Two atoms in a one-dimensional trap with a point barrier

Atoms A and B of masses 1 and 2 move on a continuous line, each in a harmonic trap with ħ = ω = 1, at whose centre sits a fixed point barrier C. Pairs repel by gδ(x − x′), with g(AB) = 5, g(AC) = 1 and g(BC) = 3. E is the second level of odd parity.

Bounds are rounded outwards (lower ones down, upper ones up). Gaps come from the printed numbers.

In mass-scaled coordinates this is a plane oscillator, where a pair of reduced mass μ makes a δ line of strength γ = g√μ: 5√(2/3) = 4.0825 for AB, 1√1 = 1.0000 for AC and 3√2 = 4.2426 for BC. Each ordering fills a wedge of angle φ, with cos²φ = (2/3) × 1/1² = 2/3 (35.264°) for BAC, cos²φ = (2/3) × 2/2² = 1/3 (54.736°) for ABC and φ = 90° for ACB. Free levels are 2, 2, 4, 4, 4, 4, 6, 6, …, and hard cores on all three pairs give 1 + 180°/54.736° in ABC, so 2 ≤ E ≤ 4.289.

In the free states with (1, 0) and (0, 1) quanta along and across AB, √π V = 4.0825 × [[1, 0], [0, 0]] + 1.0000 × [[2/3, 0.4714], [0.4714, 1/3]] + 4.2426 × [[1/3, −0.4714], [−0.4714, 2/3]] ≈ [[6.163, −1.529], [−1.529, 3.162]], with eigenvalues 2.520 and 6.805, so first order estimates 2 + 6.805/√π = 5.839, beyond even the hard-core value.

Weinstein weakens each line by letting it act on only n Hermite modes. With G their free resolvent, each negative eigenvalue of 1/γ + G(ε) is a level lifted above ε. Take ε = 3.4 and the mode x exp(−x²/2), which leaves 1.9 for the motion across. On one line G = Γ(−0.7)/2Γ(−0.2) = 0.3671. Between lines whose directions differ by θ, √π G = Σⱼ C(2j, j) 4⁻ʲ cos²ʲ⁻¹θ (cos²θ − 2j sin²θ)/(2j + 2 − ε):
AB and AC, θ = 35.264°: √(2/3) × [−1/1.4 − (1/6)/2.6 − (5/27)/4.6 − (35/216)/6.6 + …], so the whole series gives G = −0.4070
AB and BC, θ = 54.736°: √(1/3) × [−1/1.4 − (1/2)/0.6 − (7/24)/2.6 − (55/432)/4.6 − (175/3456)/6.6 + …], so G = −0.5532
AC and BC, θ = 180° − 90.000°: G = 0 at a right angle.
On AB, AC and BC, 1/γ + G = [[0.2449 + 0.3671, −0.4070, −0.5532], [−0.4070, 1.0000 + 0.3671, 0], [−0.5532, 0, 0.2357 + 0.3671]], with eigenvalues −0.0088, 0.984 and 1.61. Of two free levels under 3.4, one can stay, so E ≥ 3.4. At 3.45, [[0.671, −0.397, −0.571], [−0.397, 1.426, 0], [−0.571, 0, 0.662]] lifts zero of two, too few.

Rayleigh–Ritz with polynomials in each wedge's polar coordinates gives upper bounds. Gaps are relative to the shift from 2, about 1.65.
n | trial functions | lower | upper | gap | time
1 | hard cores | 3.40 | 4.29 | 54% | 90 ms
2 | 18 | 3.642 | 3.684 | 2.5% | 0.11 s
4 | 60 | 3.65228 | 3.65308 | 0.048% | 0.13 s
8 | 126 | 3.652974 | 3.653063 | 0.0054% | 0.21 s
16 | 270 | 3.653050 | 3.653063 | 0.00079% | 0.49 s
32 | 432 | 3.6530602 | 3.6530622 | 0.00012% | 1.3 s
So 3.6530602 ≤ E ≤ 3.6530622. Eight modes give 2.765 without AB (whose trial ⟨V⟩ is 0.284), 3.467 without AC (whose trial ⟨V⟩ is 0.109) and 3.047 without BC (whose trial ⟨V⟩ is 0.227).

The same methods enclose the other low levels of this symmetry.
level | free | bounds (lower at n = 8) | all cores hard
lowest | 2 | [2.577239, 2.577276] | 1 + 180°/90.000° ≈ 3.000 in ACB
third | 4 | [4.288895, 4.288904] | 3 + 180°/90.000° ≈ 5.000 in ACB
fourth | 4 | [4.53516, 4.53527] | 1 + 360°/90.000° ≈ 5.000 in ACB
fifth | 4 | [5.108869, 5.108873] | 1 + 180°/35.264° ≈ 6.104 in BAC
sixth | 4 | [5.55334, 5.55374] | 3 + 180°/54.736° ≈ 6.289 in ABC

Scaling all couplings:
g(AB), g(AC), g(BC) | lower at n = 16 | upper
0.5, 0.1, 0.3 | 2.3451455 | 2.3451460
2.5, 0.5, 1.5 | 3.1844158 | 3.1844246
10, 2, 6 | 3.9932521 | 3.9932605
50, 10, 30 | 4.2361535 | 4.2361566